A particle in a polyiamond of 44 triangles

·· ·· ·· ·· ▼A ▲B ·· ·· ·· ·· ·· ··
·· ▼C ▲D ▼E ▲F ▼G ▲H ▼I ·· ·· ·· ··
▼J ▲K ▼L ▲M ▼N ▲O ▼P ▲Q ▼R ▲S ▼T ▲U
▲V ▼W ▲X ▼Y ▲Z ▼a ▲b ▼c ▲d ▼e ▲f ··
▼g ▲h ▼i ▲j ▼k ▲l ·· ▲m ▼n ·· ·· ··
·· ·· ·· ▼o ·· ▼p ▲q ▼r ·· ·· ·· ··

These equilateral triangles of side 1 are joined along their common edges. Bound the lowest eigenvalue λ₁ of the continuum −∇² with hard walls. How fast do the bounds converge?

Bounds are rounded outwards (lower ones down, upper ones up), and the tabulated levels μ are rounded down. Gaps and errors come from the printed numbers.

The area is 11√3, so Faber–Krahn gives λ₁ ≥ 0.9535. Along the three lattice directions, chord lengths ℓ are at most (6, 5, 5) in M, P, Y and Z; (6, 5, 4) in L, X and d; (5, 5, 4) in G and H. Each chord costs at least π²/ℓ², |∇ψ|² is 2/3 of the three squared derivatives' sum, and no triangle, listed or not, has a smaller Σ1/ℓ² than the first, so λ₁ ≥ (2π²/3)(1/36 + 1/25 + 1/25) ≥ 0.7091.

Crouzeix–Raviart functions are linear on each triangle and match only at edge midpoints. Their lowest level μ obeys μu = 16u − 4s, where s sums u over the other edges of an edge's two triangles. By Collatz–Wielandt, the largest s/u for any positive u on the 52 inner edges bounds μ from below:

edge | u | s | s/u ≤
AB | 8 | 27 | 3.375
BG | 27 | 8 + 49 + 42 = 99 | 3.667
CD | 22 | 31 + 50 = 81 | 3.682
DE | 31 | 22 + 50 + 41 = 113 | 3.646
DL | 50 | 22 + 31 + 55 + 76 = 184 | 3.680
EF | 41 | 31 + 49 + 70 = 150 | 3.659
FG | 49 | 27 + 41 + 70 + 42 = 180 | 3.674
FN | 70 | 41 + 49 + 86 + 82 = 258 | 3.686
GH | 42 | 27 + 49 + 26 + 52 = 154 | 3.667
HI | 26 | 42 + 52 = 94 | 3.616
HP | 52 | 42 + 26 + 71 + 52 = 191 | 3.674
JK | 28 | 55 + 48 = 103 | 3.679
KL | 55 | 50 + 28 + 48 + 76 = 202 | 3.673
KW | 48 | 28 + 55 + 33 + 59 = 175 | 3.646
LM | 76 | 50 + 55 + 86 + 88 = 279 | 3.672
MN | 86 | 70 + 76 + 88 + 82 = 316 | 3.675
MY | 88 | 76 + 86 + 78 + 82 = 322 | 3.660
NO | 82 | 70 + 86 + 71 + 75 = 302 | 3.683
OP | 71 | 52 + 82 + 75 + 52 = 261 | 3.677
Oa | 75 | 82 + 71 + 73 + 49 = 275 | 3.667
PQ | 52 | 52 + 71 + 29 + 39 = 191 | 3.674
QR | 29 | 52 + 39 + 15 = 106 | 3.656
Qc | 39 | 52 + 29 + 32 + 28 = 141 | 3.616
RS | 15 | 29 + 9 + 14 = 52 | 3.467
ST | 9 | 15 + 14 + 3 = 32 | 3.556
Se | 14 | 15 + 9 + 18 + 9 = 51 | 3.643
TU | 3 | 9 | 3.000
VW | 33 | 48 + 13 + 59 = 120 | 3.637
Vg | 13 | 33 + 12 = 45 | 3.462
WX | 59 | 48 + 33 + 78 + 58 = 217 | 3.678
XY | 78 | 88 + 59 + 58 + 82 = 287 | 3.680
Xi | 58 | 59 + 78 + 31 + 43 = 211 | 3.638
YZ | 82 | 88 + 78 + 73 + 63 = 302 | 3.683
Za | 73 | 75 + 82 + 63 + 49 = 269 | 3.685
Zk | 63 | 82 + 73 + 44 + 32 = 231 | 3.667
ab | 49 | 75 + 73 + 32 = 180 | 3.674
bc | 32 | 39 + 49 + 28 = 116 | 3.625
cd | 28 | 39 + 32 + 18 + 14 = 103 | 3.679
de | 18 | 14 + 28 + 14 + 9 = 65 | 3.612
dn | 14 | 28 + 18 + 5 = 51 | 3.643
ef | 9 | 14 + 18 = 32 | 3.556
gh | 12 | 13 + 31 = 44 | 3.667
hi | 31 | 58 + 12 + 43 = 113 | 3.646
ij | 43 | 58 + 31 + 44 + 24 = 157 | 3.652
jk | 44 | 63 + 43 + 24 + 32 = 162 | 3.682
jo | 24 | 43 + 44 = 87 | 3.625
kl | 32 | 63 + 44 + 10 = 117 | 3.657
lp | 10 | 32 + 4 = 36 | 3.600
mn | 5 | 14 + 2 = 16 | 3.200
mr | 2 | 5 + 2 = 7 | 3.500
pq | 4 | 10 + 2 = 12 | 3.000
qr | 2 | 2 + 4 = 6 | 3.000

So μ ≥ 16 − 4×129/35 = 44/35, from FN. Liu's bound 1/λ₁ ≤ 1/μ + (0.1893h)² allows for what such functions miss on triangles of side h. With h = 1 it gives λ₁ ≥ 1.202. From above, take a continuous piecewise linear ψ with these values on the lattice with h = 1/2, where dots lie on the wall:

                 ·   ·   ·
                   ·   1   ·
     ·   ·   ·   ·   ·   3   ·   ·   ·
       ·   3   7   8   9   7   3   ·
 ·   ·   ·  10  14  16  14   9   ·   ·   ·   ·   ·
   ·   4  10  17  20  18  14   8   4   2   1   0   ·
     ·   9  16  20  20  16  11   7   4   2   ·   ·   ·
   ·   6  13  17  18  13   9   6   4   2   1   ·
 ·   3   8  12  13  10   ·   ·   ·   1   ·   ·   ·
   ·   3   6   8   7   3   ·   ·   0   ·
     ·   ·   ·   3   ·   1   ·   0   ·
               ·   ·   ·   0   0   ·
                 ·       ·   ·   ·

With Σψ² = 5882 and Σψψ′ = 15725 over neighbouring pairs, λ₁ ≤ 32(17646 − 15725)/(17646 + 15725) ≤ 1.843. On finer meshes, the same two methods give:

h | edges | μ | lower | upper | gap/upper | time
1/2 | 236 | 1.51859 | 1.4982 | 1.8286 | 18% | 10 ms
1/4 | 1000 | 1.5976 | 1.5919 | 1.7181 | 7.3% | 20 ms
1/8 | 4112 | 1.63020 | 1.62871 | 1.67892 | 3.0% | 60 ms
1/16 | 16672 | 1.64370 | 1.64332 | 1.66390 | 1.2% | 0.7 s (also bounding λ₂ to λ₅)

Given λ₂ ≥ 3.17 from the last mesh, Lehmann–Goerisch with 5024 quartic functions narrows this to 1.653501 ≤ λ₁ ≤ 1.653602.

Against λ₁ ≈ 1.65355, halving h divides the lower bound's error by 2.52, 2.48 and 2.43 in turn, and the upper bound's by 2.71, 2.54 and 2.45. The widest corners are 300°, where ψ grows as r^(3/5), so the factor should tend to 2^(6/5) = 2.30 rather than 4.